Can H₆⁵⁺ as a piece of the face-centred cubic lattice hold together at any size?

Nuclei 1–6, each of charge 1, are fixed at (0,0,0), (0,1,1), (0,2,0), (1,1,2), (2,0,2) and (2,2,2), in units of a/√2. An electron in ℝ³, at distances r₁, …, r₆ from them, has H = −½Δ − 1/r₁ − … − 1/r₆ in atomic units. Does its ground energy E(a), plus the nuclear repulsion, ever fall below hydrogen's −0.5? If the charges are multiplied by t, below which t* does some size fall under the scaled atom's −0.5t²?

Bounds are rounded outwards (lower ones down, upper ones up), with coefficients of −1/a² rounded up and sizes after "up to" rounded down. The gap comes from the printed bounds.

The point group C₂v makes the sites within {1,3,5,6} and {2,4} equivalent. The repulsion is u/a with u = 5/1 + 2/1.41 + 4/1.73 + 2/2 + 2/2.45, which with exact distances is between 10.5 and 10.6. So H₆⁵⁺ can be bound only where B = a(−0.5 − E) exceeds u.

Large a. For any vector field F, ‖∇ψ + Fψ‖² ≥ 0 shows that E is above the least value of W = potential + ½div F − ½F². Take F radial, of size Z(1 − r²/(0.5a)²), within 0.5a of each nucleus Z, and zero elsewhere. There the other charges Z′, at distances xa, attract by at most Φ/a + Gr/a², with Φ = Σ Z′/x and G = Σ Z′/(x(x − 0.5)). So W ≥ −Z²/2 − Φ/a − Gr/a² + (Z²r²/2 − 2Zr)/(0.5a)². Minimizing over r leaves −Z²/2 − Φ/a − (2 + 0.25G/Z)²/(0.5a²). Outside, W is harmonic, and it jumps up on leaving a sphere, so it is no lower. With exact distances and Φ and G rounded up, E is above the least of these:
site 1: Φ = 1/1 + 1/1.41 + 1/1.73 + 1/2 + 1/2.45 ≈ 3.2 and G = 1/(1×0.5) + 1/(1.41×0.914) + 1/(1.73×1.23) + 1/(2×1.5) + 1/(2.45×1.95) ≈ 3.79, giving −0.5 − 3.2/a − 17.4/a²;
site 2: Φ = 3/1 + 2/1.73 ≈ 4.16 and G = 3/(1×0.5) + 2/(1.73×1.23) ≈ 6.94, giving −0.5 − 4.16/a − 28/a².

Small a. E rises with a (Lieb–Simon) from the united atom's −18, so B ≤ u up to a = 10.5/17.5 ≥ 0.6. Birman–Schwinger floors carry that on. They keep 3 shells of Sturmians a site, and overstate the attraction by giving all later shells the next one's strength, 1/4:
E(0.6) ≥ −6.49 covers a ≤ 10.5/5.99, so up to 1.7.
E(1.7) ≥ −3.26 covers a ≤ 10.5/2.76, so up to 3.8.
E(3.8) ≥ −2.55 covers a ≤ 10.5/2.05, so up to 5.1.
From 5.1 on, the large-a formula gives B ≤ 9.7 ≤ 10.5. So no size of this H₆⁵⁺ is bound. With 1 and 2 shells the steps only get to 1.8 and 3.4. It takes 3 steps with 3 shells (50 ms) and 3 steps with 4 shells (60 ms).

Charges times t, at size a/t, have t² times the energy and t³ times the repulsion, so t* = sup B/u. (Below it the cluster beats one atom and bare nuclei, though it may still break up in other ways.) The floors below use 12 shells, or where starred Neumann bracketing with a sphere around each nucleus. Between rows E rises, and a²E lies above its chord, being a minimum of functions linear in a. That gives a ceiling on B throughout the stretch from the row before. The last column, from Gaussians, is uncertified.
a | E ≥ | B ≤ | B ≤, throughout | B ≈
0.5 | −7.232 | 3.37 | 3.62 | 3.37
1 | −4.540 | 4.04 | 4.04 | 4.04
1.5 | −3.364 | 4.30 | 4.30 | 4.29
2 | −2.700 | 4.40 | 4.40 | 4.39
2.5 | −2.273 | 4.44 | 4.44 | 4.42
3 | −1.977 | 4.44 | 4.45 | 4.41
4 | −1.598 | 4.40 | 4.45 | 4.35
5 | −1.374 | 4.37 | 4.41 | 4.28
6 | −1.234 | 4.41 | 4.42 | 4.23
8 | −1.084 | 4.68 | 4.68 | 4.18
10 | −1.017 | 5.17 | 5.17 | 4.16
12 | −0.9842 | 5.82 | 5.82 | 4.16
15 | −0.8938* | 5.91 | 5.96 | 4.16
20 | −0.7745* | 5.49 | 5.93 | 4.16
Beyond 20, the large-a formula gives B ≤ 5.56. At a = 2.5 a Sturmian trial function has E ≤ −2.263, so B reaches 4.4. The ceiling 5.96 comes from 12 ≤ a ≤ 15, where B is really about 4.16, so most of the slack there is in the floors. So 4.4/10.6 ≤ t* ≤ 5.96/10.5, or t* is in [0.415, 0.568], a gap of 37% of the lower end.